How much charge puts NH⁷⁺'s 1sσ level at −625/18?

An electron in ℝ³ has H = −½Δ − λ(7/r_A + 1/r_B) in atomic units, with A and B fixed 0.6 apart. 1sσ is the lowest level with axial angular momentum 0. We enclose the coupling λ at which its energy is −625/18.

Bounds are rounded outwards (lower ones down, upper ones up), and the denominator ⟨P·WP⟩ is rounded down. Gaps come from the printed bounds.

Put ξ = (r_A+r_B)/0.6, η = (r_B−r_A)/0.6 and ψ = e^(−2.5ξ)P(ξ,η). Times 2r_Ar_B, the equation becomes LP = λWP, with W = 4.8ξ + 3.6η ≥ 1.2 and
LP = −(ξ²−1)(P_ξξ − 5P_ξ) − 2ξ(P_ξ − 2.5P) − (1−η²)(P_ηη − 6.25P) + 2ηP_η.
L is symmetric for the weight e^(−5ξ), under which ξ and η are independent, with ⟨ξ⟩ = 6/5, ⟨ξ²⟩ = 37/25, ⟨η²⟩ = 1/3, ⟨η⁴⟩ = 1/5, ⟨η⁶⟩ = 1/7, ⟨η⁸⟩ = 1/9, ⟨η¹⁰⟩ = 1/11 and ⟨η¹²⟩ = 1/13.

λ is the lowest eigenvalue of this problem, and Temple's bound needs a floor ρ under the second. The values of 1/λ are the eigenvalues of the attraction relative to −½Δ + 625/18. For one charge Z they are (3/25)Z times 1 (once), 1/2, 1/3, …, from hydrogen's levels at m = 0. By Weyl's inequality, the sum's second is at most A's second plus B's first. So 1/λ₂ ≤ (21/25)(1/2) + (3/25)(1), and ρ = 50/27 will do. Adding the two top ones already gives λ ≥ 25/24.

L acts as
L(1) = 6.25 + 5ξ − 6.25η²,
L(η) = 8.25η + 5ξη − 6.25η³,
L(η²) = −2 + 12.25η² + 5ξη² − 6.25η⁴,
L(η³) = −6η + 18.25η³ + 5ξη³ − 6.25η⁵,
L(η⁴) = −12η² + 26.25η⁴ + 5ξη⁴ − 6.25η⁶,
so P = 1 + 2η + 3η² + 3η³ + η⁴ has LP = 0.25 + 5ξ − 1.5η + 10ξη + 18.5η² + 15ξη² + 42.25η³ + 15ξη³ + 7.5η⁴ + 5ξη⁴ − 18.75η⁵ − 6.25η⁶ and WP = 4.8ξ + 3.6η + 9.6ξη + 7.2η² + 14.4ξη² + 10.8η³ + 14.4ξη³ + 10.8η⁴ + 4.8ξη⁴ + 3.6η⁵.
Then ⟨P·LP⟩/⟨P·WP⟩ ≈ 111.087/95.9131, the mean, is between 1.1581 and 1.1583, so λ ≤ 1.1583. The residual f = LP − 1.16WP is
0.25 − 0.568ξ − 5.676η − 1.136ξη + 10.148η² − 1.704ξη² + 29.722η³ − 1.704ξη³ − 5.028η⁴ − 0.568ξη⁴ − 22.926η⁵ − 6.25η⁶.
Averaged over η, f² is about 7.251 − 8.466ξ + 3.609ξ², and its exact coefficients give ⟨f²⟩ ≤ 2.44. The variance is at most ⟨f²/W⟩/⟨P·WP⟩, and W ≥ 1.2 puts that under 2.44/(1.2×95.9131) ≤ 0.0212. Temple's bound, mean − variance/(ρ − mean), is λ ≥ 1.1581 − 0.0212/(50/27 − 1.1583) ≥ 1.127.

Goerisch's device recovers what W ≥ 1.2 wastes: for any polynomial w, ⟨f²/W⟩ ≤ 2⟨fw⟩ − ⟨Ww²⟩ + ⟨(f−Ww)²⟩/1.2. From 2.04 at w = 0, the best w of degrees (0,1) in ξ and η gives 1.94 (λ ≥ 1.1289), (1,2) gives 1.82 (λ ≥ 1.1307), (1,4) gives 0.566 (λ ≥ 1.1495), (2,6) gives 0.448 (λ ≥ 1.1513) and (4,8) gives 0.447 (λ ≥ 1.1513).

At w = 0, dropping any term but the 1 from 1 + 2η + 3η² + 3η³ + η⁴ leaves [0.24, 1.25] without 2η, only λ ≤ 1.30 without 3η², [0.08, 1.26] without 3η³ and [0.98, 1.17] without η⁴.

Lehmann's method maximizes Temple's bound over all P of given degrees in ξ and η, still with ρ = 50/27. The small w has the same degrees as P, and the large w, which the gap refers to, one more in ξ and two more in η. Each row raises whichever degree turns out to help more.
degrees | λ ≥ (small w) | λ ≥ (large w) | λ ≤ | gap/λ | time
(0,0) | none | none | 1.766 | – | 2 ms
(0,1) | 0.014 | 0.930 | 1.318 | 34% | 3 ms
(0,2) | 1.007 | 1.111 | 1.189 | 6.7% | 4 ms
(0,3) | 1.126 | 1.145 | 1.161 | 1.4% | 6 ms
(0,4) | 1.1504 | 1.1548 | 1.1573 | 0.22% | 9 ms
(0,5) | 1.15483 | 1.15655 | 1.15699 | 0.038% | 10 ms
(0,6) | 1.15526 | 1.15670 | 1.15698 | 0.024% | 20 ms
(1,6) | 1.156792 | 1.156836 | 1.156852 | 0.0014% | 40 ms
(1,7) | 1.1568139 | 1.1568449 | 1.1568513 | 0.00055% | 60 ms

By scaling, charges 7 and 1 at the distance 0.6λ have the energy (−625/18)/λ². By the virial theorem, distance times energy falls as they part, so NH⁷⁺ at 0.6 has 1sσ above (−625/18)/1.156844 ≥ −30.02.